Is there a bond in the 2pσu state of an electron and the charges 1.2 and 1.2?

An electron in ℝ³ has H = −½Δ − 1.2/r_A − 1.2/r_B in atomic units, with A and B fixed R apart. In ξ = (r_A+r_B)/R and η = (r_B−r_A)/R, the level that becomes 2p in the united atom, 2pσu, has axial angular momentum m = 0, no node in ξ and one node in η. With its energy E(R), does W = E + 1.44/R have a well, or dip under its limit at infinite R?

Bounds are rounded outwards (lower ones down, upper ones up), with R²E rounded down and distances after "good to" up. The percentage and the limit on t come from the printed numbers, and are rounded down.

At large R, 2pσu becomes the antisymmetric pair of n = 1 parabolic states with n₁ = 0, n₂ = 0, at −18/25. There W ≈ −18/25 + 6/(25R) (uncertified), which repels at long range through the charges 1.2 and 0.2 of the fragments.

With E = −2p²/R², 2r_Ar_B(H−E) is the sum of X = −∂(ξ²−1)∂ + p²(ξ²−1) − 2.4Rξ on ξ > 1 and Y = −∂(1−η²)∂ + p²(1−η²) on |η| < 1. X's lowest eigenvalue α and Y's second β grow with p and cancel at the level, so 2pσu lies above a trial energy exactly when α + β > 0 there. On Laguerre and Legendre series, X and Y are diagonal plus a sum of squares. Dropping the squares beyond a cut gives exact floors under α and β, and zeroing the coefficients beyond it gives ceilings. At R = 4, cuts at N Laguerre and L Legendre terms of the right parity give:
N | L | W ≥ | W ≤ | above −18/25?
2 | 2 | −0.6378 | −0.6203 | yes
2 | 3 | −0.6212 | −0.6210 | yes

By the virial theorem the product RE falls as R grows, with slope −⟨−½Δ⟩. So a floor under E at R keeps W ≥ −18/25 inwards as far as (RE + 1.44)/(−18/25). From R = 4:
E(4) ≥ −0.982, so RW ≥ 4×(−0.982) + 1.44 = −2.488, good to 3.46.
E(3.46) ≥ −0.999, so RW ≥ 3.46×(−0.999) + 1.44 = −2.01654, good to 2.81.
E(2.81) ≥ −1.02, so RW ≥ 2.81×(−1.02) + 1.44 = −1.4262, good to 1.99.
E(1.99) ≥ −0.991, so RW ≥ 1.99×(−0.991) + 1.44 = −0.53209, good to 0.8.
E(0.8) ≥ −0.807, so RW ≥ 0.8×(−0.807) + 1.44 = 0.7944, which isn't negative.
These 5 steps (20 ms) prove W ≥ −18/25 for all R ≤ 4. They exclude neither a well above −18/25 nor one beyond 4. The 0.24/R alone would allow steps of 0.24/(18/25) ≈ 0.333; the first is 0.54, and the shortest but the last 0.54.

As the lowest level of its symmetry, 2pσu also has a concave R²E, since in lengths scaled by R it is the minimum of expectation values that are linear in R. So its chords are floors, and 3 of them (with coefficients shown rounded) do the same work:
0 to 1: R²E from 0 to −0.848, so W ≥ 0.592/R ≥ 0.59200
1 to 2: R²E from −0.848 to −3.97, so W ≥ 2.274/R² − 1.682/R ≥ −0.27250
2 to 4: R²E from −3.97 to −15.7, so W ≥ 7.76/R² − 4.425/R ≥ −0.63082

At R = 4, E ≤ −0.98103 lies at least 0.261 under −18/25, which is at least 72.5% of the repulsion 1.44/4. Multiplying both charges by t and dividing R by t multiplies E by t² and the repulsion by t³, so 2pσu would dip under its limit for t < 0.725.